An electron and a repulsive charge in a spherical cavity: Temple and Lehmann bounds

In effective atomic units, H = −½∇² + 1/r acts in the 3D continuum region r < 1.5, with ψ = 0 at r = 1.5. Enclose E, the lowest level with ℓ = 0. Levels are counted within that sector.

Bounds, including intermediate ones, are rounded outwards (lower ones down, upper ones up). Gaps and percentages come from the printed numbers.

If E < ρ ≤ E₂, the second level, then (H − E)(H − ρ) ≥ 0. That gives Temple's E ≥ ⟨H⟩ − variance/(ρ − ⟨H⟩) whenever ⟨H⟩ < ρ. Since 1/r ≥ 2/3, and the second level without it is at least 8.772, E₂ ≥ 9.438. Rounding down, take ρ = 9.4.

Put r = 1.5x and write the radial function as f(x). On 0 < x < 1,
  Hf = [−2x f″ − 4f′ + 6f]/(9x).
The measure is x² dx, and f needs f(1) = 0. The first three basis functions are
  f₁ = 1 − x,  Hf₁ = (10/9)/x − 2/3
  f₂ = x − x²,  Hf₂ = −(4/9)/x + 2 − (2/3)x
  f₃ = x² − x³,  Hf₃ = −4/3 + (10/3)x − (2/3)x²
i, j | ⟨fᵢ, fⱼ⟩ | ⟨fᵢ, Hfⱼ⟩ | ⟨Hfᵢ, Hfⱼ⟩
1, 1 | 1/30 | 7/54 | 52/81
1, 2 | 1/60 | 8/135 | 5/27
2, 2 | 1/105 | 11/270 | 106/405
1, 3 | 1/105 | 1/30 | 56/405
2, 3 | 1/168 | 1/35 | 97/405
3, 3 | 1/252 | 29/1260 | 256/945

Alone, f₁ has ⟨H⟩ = 35/9 ≈ 3.8889 and variance 4.136. Subtracting 4.136/5.511 ≈ 0.7505 gives E ≥ 3.138.
The 2×2 secular equation 27ε² − 420ε + 1204 = 0 has roots 3.7902 and 11.766 (rounded up), so E ≤ 3.7902. Lehmann's vector, which maximizes the Temple bound, is near
  f = f₁ + f₂ = 1 − x²,
  Hf = (2/3)/x + 4/3 − (2/3)x,
with ⟨H⟩ = 91/24 ≈ 3.7917 and variance 2.345. Subtracting 2.345/5.608 ≈ 0.4182 gives E ≥ 3.373.
The 3×3 secular equation 27ε³ − 1113ε² + 11872ε − 30184 = 0 has roots 3.7269, 11.571 and 25.925 (rounded up), so E ≤ 3.7269. Lehmann's vector is near
  f = 3f₁ + 9f₂ − 7f₃ = 3 + 6x − 16x² + 7x³,
  Hf = −(2/3)/x + 76/3 − (88/3)x + (14/3)x²,
with ⟨H⟩ = 4781/1280 ≈ 3.73516 and variance 0.09236. Subtracting 0.09236/5.665 ≈ 0.01630 gives E ≥ 3.7188.

More polynomials close the gap, which is given relative to Δ = E₂ − E ≈ 7.07:
functions | Ritz upper | Temple with Ritz's vector | Lehmann lower | gap/Δ | seconds
1 | 3.89 | 3.13 | 3.13 | 0.11 | 0.002
2 | 3.80 | 3.37 | 3.37 | 0.061 | 0.002
3 | 3.7269 | 3.7002 | 3.7189 | 0.0011 | 0.006
4 | 3.7253 | 3.7211 | 3.7234 | 2.7e-4 | 0.006
6 | 3.7250975 | 3.7250916 | 3.7250950 | 3.5e-7 | 0.007
8 | 3.72509734001 | 3.72509733781 | 3.72509733922 | 1.1e-10 | 0.01

The lower bound that each floor gives, with three functions (the last is min Hψ/ψ for a polynomial with one node):
floor | ρ | Lehmann
potential's minimum | 9.438 | 3.71902
local energy | 10.79 | 3.72261
At ρ = 9.4, raising the lower bound from 3.7189 to 3.72509733922 closes 77% of the 3-function gap.

Local-energy bounds on the lowest level at four values of ℓ:
ℓ | lower | upper
0 | 3.7250 | 3.7251
1 | 5.7014 | 5.7015
2 | 8.4634 | 8.4635
3 | 11.8584 | 11.8585
So E lies below every level of ℓ = 1, 2 and 3.